From DQ towards DQG, one inequality at a time: ClBF, (5e, 4o)

The model geometry is Cs, with these bond lengths in Å: B–F 1.30; B–Cl 1.74. Angle: Cl–B–F 122°. H is the Coulomb Hamiltonian of 5 electrons in the 4 natural orbitals of a ²A′ CASSCF/cc-pVDZ solution, with 13 inner orbitals (11 a′, 2 a″) kept full. This finite model is defined by its integrals in double precision, and its lower bounds say nothing about the continuum.

Orbitals (Cs labels; main atomic weights; outer means beyond the valence shells):
1 (a′): F 2p
2 (a″): F 2pπ
3 (a′): on B; B 2p 49%, B 2s 40%
4 (a″): partly outer F p

The determinant Φ with occupations |2210⟩ and unpaired spins up lies at −583.6639 hartree. E is H's lowest doublet eigenvalue, in millihartree (mEh) from there, and −E will be called the correlation energy. Starting from the DQ lower bound, how much does each short violated inequality of type G buy?

Energy bounds are rounded outwards (lower ones down, upper ones up). The gaps and percentages that follow come from the printed numbers.

⟨H⟩ is linear in the one- and two-electron density matrices (the moments), so its minimum under conditions that every state obeys is a lower bound, here certified in interval arithmetic. The minimizing moments are called the optimum. With annihilators a, occupations n = a†a and their total N, ⟨B†B⟩ ≥ 0 for any linear combination B of monomials aa (D), a†a† (Q) or a†a (G). With S_z = S = 1/2, the sum rules are ⟨X(N↑ − 3)⟩ = ⟨X(N↓ − 2)⟩ = ⟨XS₊⟩ = 0 for X = 1 or a†a.

Full CI (10 ²A′ functions) gives a state Ψ with the leading weights |2210⟩ 0.992, |2012⟩ 0.0062, |1121⟩ 0.0013 and occupations 1.999, 1.986, 1.001, 0.014. Ψ proves E ≤ −16.9662 and is numerically exact, so a lower bound's gap to that is its own slack. DQ gives E ≥ −27.35, a gap of 61% of the correlation energy, and DQG gives E ≥ −16.9918 (0.15%, in 0.04 s). Each step below finds a few monomials that expose a violation in the last optimum, imposes the condition on all their combinations (a small block of its matrix), and minimizes again. Progress is given as a share of the way from DQ to DQG. Moments are uncertified, and those of the DQ optimum include the occupations 1.988, 1.981, 1.012, 0.019.

Step 1. The optimum violates G on orbitals 1 [F 2p], 2 [F 2pπ], 3 [on B] and 4 [partly outer F p]. Take B₁ = a†₄↑a₂↑, B₂ = a†₃↓a₁↓ and B₃ = a†₂↓a₄↓.
rounded mean of | Ψ | DQ
B₁†B₁ = n₂↑(1−n₄↑) = n₂↑ − n₂↑n₄↑ | 0.993 | 0.990
B₂†B₂ = n₁↓(1−n₃↓) = n₁↓ − n₁↓n₃↓ | 0.999 | 0.988
B₃†B₃ = (1−n₂↓)n₄↓ = n₄↓ − n₂↓n₄↓ | 0.007 | 0.010
B₁†B₂ = a†₂↑a₄↑a†₃↓a₁↓ = −a†₂↑a†₃↓a₄↑a₁↓ | −0.002 | 0.000
B₁†B₃ = a†₂↑a₄↑a†₂↓a₄↓ = a†₂↑a†₂↓a₄↓a₄↑ | −0.078 | −0.097
B₂†B₃ = a†₁↓a₃↓a†₂↓a₄↓ = a†₁↓a†₂↓a₄↓a₃↓ | 0.022 | 0.097
For B = B₁ − B₂ + 8B₃, the last column gives ⟨B†B⟩ = 0.990 + 0.988 + 64×0.010 − 2×0.000 − 16×0.097 − 16×0.097 = −0.486, against 0.844 in Ψ. Then E ≥ −22.01, up by 5.34, and 52% of the way.

Step 2. The optimum violates G on orbitals 1 [F 2p], 2 [F 2pπ], 3 [on B] and 4 [partly outer F p]. Take B₁ = a†₄↑a₂↑, B₂ = a†₂↓a₄↓ and B₃ = a†₁↓a₃↓.
rounded mean of | Ψ | after step 1
B₁†B₁ = n₂↑(1−n₄↑) = n₂↑ − n₂↑n₄↑ | 0.993 | 0.992
B₂†B₂ = (1−n₂↓)n₄↓ = n₄↓ − n₂↓n₄↓ | 0.007 | 0.009
B₃†B₃ = (1−n₁↓)n₃↓ = n₃↓ − n₁↓n₃↓ | 0.001 | 0.008
B₁†B₂ = a†₂↑a₄↑a†₂↓a₄↓ = a†₂↑a†₂↓a₄↓a₄↑ | −0.078 | −0.086
B₁†B₃ = a†₂↑a₄↑a†₁↓a₃↓ = a†₁↓a†₂↑a₄↑a₃↓ | 0.027 | 0.083
B₂†B₃ = a†₄↓a₂↓a†₁↓a₃↓ = −a†₁↓a†₄↓a₃↓a₂↓ | −0.002 | 0.005
For B = B₁ + 4B₂ − 4B₃, the last column gives ⟨B†B⟩ = 0.992 + 16×0.009 + 16×0.008 − 8×0.086 − 8×0.083 − 32×0.005 = −0.248, against 0.345 in Ψ. Then E ≥ −21.42, up by 0.59, and 57% of the way.

Step 3. The optimum violates G on orbitals 1 [F 2p], 2 [F 2pπ], 3 [on B] and 4 [partly outer F p]. Take B₁ = a†₃↓a₁↓, B₂ = a†₄↓a₂↓ and B₃ = a†₂↑a₄↑.
rounded mean of | Ψ | after step 2
B₁†B₁ = n₁↓(1−n₃↓) = n₁↓ − n₁↓n₃↓ | 0.999 | 0.992
B₂†B₂ = n₂↓(1−n₄↓) = n₂↓ − n₂↓n₄↓ | 0.993 | 0.991
B₃†B₃ = (1−n₂↑)n₄↑ = n₄↑ − n₂↑n₄↑ | 0.007 | 0.007
B₁†B₂ = a†₁↓a₃↓a†₄↓a₂↓ = −a†₁↓a†₄↓a₃↓a₂↓ | −0.002 | −0.005
B₁†B₃ = a†₁↓a₃↓a†₂↑a₄↑ = a†₁↓a†₂↑a₄↑a₃↓ | 0.027 | 0.079
B₂†B₃ = a†₂↓a₄↓a†₂↑a₄↑ = a†₂↑a†₂↓a₄↓a₄↑ | −0.078 | −0.083
For B = B₁ − B₂ − 9B₃, the last column gives ⟨B†B⟩ = 0.992 + 0.991 + 81×0.007 + 2×0.005 − 18×0.079 − 18×0.083 = −0.356, against 0.673 in Ψ. Then E ≥ −18.39, up by 3.03, and 87% of the way.

Step 4. The optimum violates G on orbitals 1 [F 2p], 2 [F 2pπ], 3 [on B] and 4 [partly outer F p]. Take B₁ = a†₄↓a₂↓, B₂ = a†₂↑a₄↑ and B₃ = a†₁↓a₃↓.
rounded mean of | Ψ | after step 3
B₁†B₁ = n₂↓(1−n₄↓) = n₂↓ − n₂↓n₄↓ | 0.9932 | 0.9922
B₂†B₂ = (1−n₂↑)n₄↑ = n₄↑ − n₂↑n₄↑ | 0.0069 | 0.0074
B₃†B₃ = (1−n₁↓)n₃↓ = n₃↓ − n₁↓n₃↓ | 0.0013 | 0.0022
B₁†B₂ = a†₂↓a₄↓a†₂↑a₄↑ = a†₂↑a†₂↓a₄↓a₄↑ | −0.0781 | −0.0788
B₁†B₃ = a†₂↓a₄↓a†₁↓a₃↓ = a†₁↓a†₂↓a₄↓a₃↓ | 0.0223 | 0.0388
B₂†B₃ = a†₄↑a₂↑a†₁↓a₃↓ = −a†₁↓a†₄↑a₃↓a₂↑ | −0.0018 | 0.0015
For B = B₁ + 6B₂ − 6B₃, the last column gives ⟨B†B⟩ = 0.9922 + 36×0.0074 + 36×0.0022 − 12×0.0788 − 12×0.0388 − 72×0.0015 = −0.1814, against 0.2132 in Ψ. Then E ≥ −18.23, up by 0.16, and 88% of the way.

Step 5. The optimum violates G on orbitals 2 [F 2pπ], 3 [on B] and 4 [partly outer F p]. Take B₁ = a†₃↑a₄↓ and B₂ = a†₃↑a₂↓.
rounded mean of | Ψ | after step 4
B₁†B₁ = (1−n₃↑)n₄↓ = n₄↓ − n₃↑n₄↓ | 0.0000 | 0.0002
B₂†B₂ = n₂↓(1−n₃↑) = n₂↓ − n₂↓n₃↑ | 0.0000 | 0.0000
B₁†B₂ = (1 − n₃↑)a†₄↓a₂↓ | 0.0000 | 0.0007
In the last column B₂ has a mean square of about zero, which by Cauchy–Schwarz leaves no room for such a cross term. For B = B₁ − B₂, ⟨B†B⟩ = 0.0002 + 0.0000 − 2×0.0007 = −0.0012, against 0.0000 in Ψ. Then E ≥ −18.15, up by 0.08, and 89% of the way.

Step 6. The optimum violates G on orbitals 3 [on B] and 4 [partly outer F p]. Take B₁ = a†₄↑a₃↓ and B₂ = a†₃↑a₄↓.
rounded mean of | Ψ | after step 5
B₁†B₁ = n₃↓(1−n₄↑) = n₃↓ − n₃↓n₄↑ | 0.0005 | 0.0006
B₂†B₂ = (1−n₃↑)n₄↓ = n₄↓ − n₃↑n₄↓ | 0.0000 | 0.0002
B₁†B₂ = a†₃↓a₄↑a†₃↑a₄↓ = −a†₃↑a†₃↓a₄↓a₄↑ | 0.0000 | 0.0008
In the last column the cross term's size exceeds the Cauchy–Schwarz limit √(0.0006×0.0002) = 0.0003. For B = B₁ − B₂, ⟨B†B⟩ = 0.0006 + 0.0002 − 2×0.0008 = −0.0008, against 0.0005 in Ψ. Then E ≥ −18.15, with no visible gain.

Step 7. The optimum violates G on orbitals 1 [F 2p], 2 [F 2pπ], 3 [on B] and 4 [partly outer F p]. Take B₁ = a†₄↑a₁↓, B₂ = a†₂↑a₃↓ and B₃ = a†₃↑a₄↓.
rounded mean of | Ψ | after step 6
B₁†B₁ = n₁↓(1−n₄↑) = n₁↓ − n₁↓n₄↑ | 0.9925 | 0.9914
B₂†B₂ = (1−n₂↑)n₃↓ = n₃↓ − n₂↑n₃↓ | 0.0008 | 0.0010
B₃†B₃ = (1−n₃↑)n₄↓ = n₄↓ − n₃↑n₄↓ | 0.0000 | 0.0002
B₁†B₂ = a†₁↓a₄↑a†₂↑a₃↓ = −a†₁↓a†₂↑a₄↑a₃↓ | −0.0270 | −0.0338
B₁†B₃ = a†₁↓a₄↑a†₃↑a₄↓ = a†₁↓a†₃↑a₄↓a₄↑ | −0.0022 | −0.0210
B₂†B₃ = a†₃↓a₂↑a†₃↑a₄↓ = −a†₃↑a†₃↓a₄↓a₂↑ | 0.0001 | 0.0000
For B = B₁ + 13B₂ + 13B₃, the last column gives ⟨B†B⟩ = 0.9914 + 169×0.0010 + 169×0.0002 − 26×0.0338 − 26×0.0210 + 338×0.0000 = −0.2306, against 0.4023 in Ψ. Then E ≥ −18.08, up by 0.07, and 89% of the way.

Step 8. The optimum violates G on orbitals 1 [F 2p], 3 [on B] and 4 [partly outer F p]. Take B₁ = a†₄↑a₃↓ and B₂ = a†₁↑a₄↓.
rounded mean of | Ψ | after step 7
B₁†B₁ = n₃↓(1−n₄↑) = n₃↓ − n₃↓n₄↑ | 0.0005 | 0.0005
B₂†B₂ = (1−n₁↑)n₄↓ = n₄↓ − n₁↑n₄↓ | 0.0001 | 0.0002
B₁†B₂ = a†₃↓a₄↑a†₁↑a₄↓ = −a†₁↑a†₃↓a₄↓a₄↑ | 0.0000 | −0.0013
In the last column the cross term's size exceeds the Cauchy–Schwarz limit √(0.0005×0.0002) = 0.0003. For B = B₁ + B₂, ⟨B†B⟩ = 0.0005 + 0.0002 − 2×0.0013 = −0.0019, against 0.0006 in Ψ. Then E ≥ −18.07, up by 0.01, and 90% of the way.

Step 9. The optimum violates G on orbitals 1 [F 2p], 2 [F 2pπ], 3 [on B] and 4 [partly outer F p]. Take B₁ = a†₄↑a₁↓, B₂ = a†₂↑a₃↓ and B₃ = a†₁↑a₄↓.
rounded mean of | Ψ | after step 8
B₁†B₁ = n₁↓(1−n₄↑) = n₁↓ − n₁↓n₄↑ | 0.99246 | 0.99153
B₂†B₂ = (1−n₂↑)n₃↓ = n₃↓ − n₂↑n₃↓ | 0.00077 | 0.00128
B₃†B₃ = (1−n₁↑)n₄↓ = n₄↓ − n₁↑n₄↓ | 0.00006 | 0.00019
B₁†B₂ = a†₁↓a₄↑a†₂↑a₃↓ = −a†₁↓a†₂↑a₄↑a₃↓ | −0.02701 | −0.03407
B₁†B₃ = a†₁↓a₄↑a†₁↑a₄↓ = −a†₁↑a†₁↓a₄↓a₄↑ | 0.00762 | 0.01817
B₂†B₃ = a†₃↓a₂↑a†₁↑a₄↓ = −a†₁↑a†₃↓a₄↓a₂↑ | −0.00021 | −0.00014
For B = B₁ + 13B₂ − 17B₃, the last column gives ⟨B†B⟩ = 0.99153 + 169×0.00128 + 289×0.00019 − 26×0.03407 − 34×0.01817 + 442×0.00014 = −0.17896, against 0.27141 in Ψ. Then E ≥ −18.01, up by 0.06, and 90% of the way.

Step 10. The optimum violates G on orbitals 1 [F 2p], 2 [F 2pπ], 3 [on B] and 4 [partly outer F p]. Take B₁ = a†₄↑a₂↓, B₂ = a†₂↑a₄↓ and B₃ = a†₁↑a₃↓.
rounded mean of | Ψ | after step 9
B₁†B₁ = n₂↓(1−n₄↑) = n₂↓ − n₂↓n₄↑ | 0.99245 | 0.99155
B₂†B₂ = (1−n₂↑)n₄↓ = n₄↓ − n₂↑n₄↓ | 0.00619 | 0.00660
B₃†B₃ = (1−n₁↑)n₃↓ = n₃↓ − n₁↑n₃↓ | 0.00002 | 0.00007
B₁†B₂ = a†₂↓a₄↑a†₂↑a₄↓ = −a†₂↑a†₂↓a₄↓a₄↑ | 0.07810 | 0.07853
B₁†B₃ = a†₂↓a₄↑a†₁↑a₃↓ = a†₁↑a†₂↓a₄↑a₃↓ | −0.00471 | −0.01102
B₂†B₃ = a†₄↓a₂↑a†₁↑a₃↓ = −a†₁↑a†₄↓a₃↓a₂↑ | −0.00037 | −0.00023
For B = B₁ − 9B₂ + 12B₃, the last column gives ⟨B†B⟩ = 0.99155 + 81×0.00660 + 144×0.00007 − 18×0.07853 − 24×0.01102 + 216×0.00023 = −0.09211, against 0.05780 in Ψ. Then E ≥ −17.96, up by 0.05, and 91% of the way.

Some later steps, taken in the same way:
step | type | the block's lowest eigenvalue | E ≥ | of the way | gap over −E
15 | G | −0.000052 | −17.89 | 91% | 5.4%
20 | G | −0.000050 | −17.87 | 92% | 5.3%
30 | G | −0.000013 | −17.85 | 92% | 5.2%
35 | G | −0.000002 | −17.84 | 92% | 5.2%

At step 10, withdrawing the block of step 1, 2, 3, 4, 5, 6, 7, 8, 9 or 10 would cost 2.29, 0.16, 2.49, 0.17, 0.05, 0.02, 0.07, under 0.01, 0.11 or 0.05 mEh. After step 35 the search finds nothing more to add. After step 35, the whole matrix still has an eigenvalue of −0.0023 in G.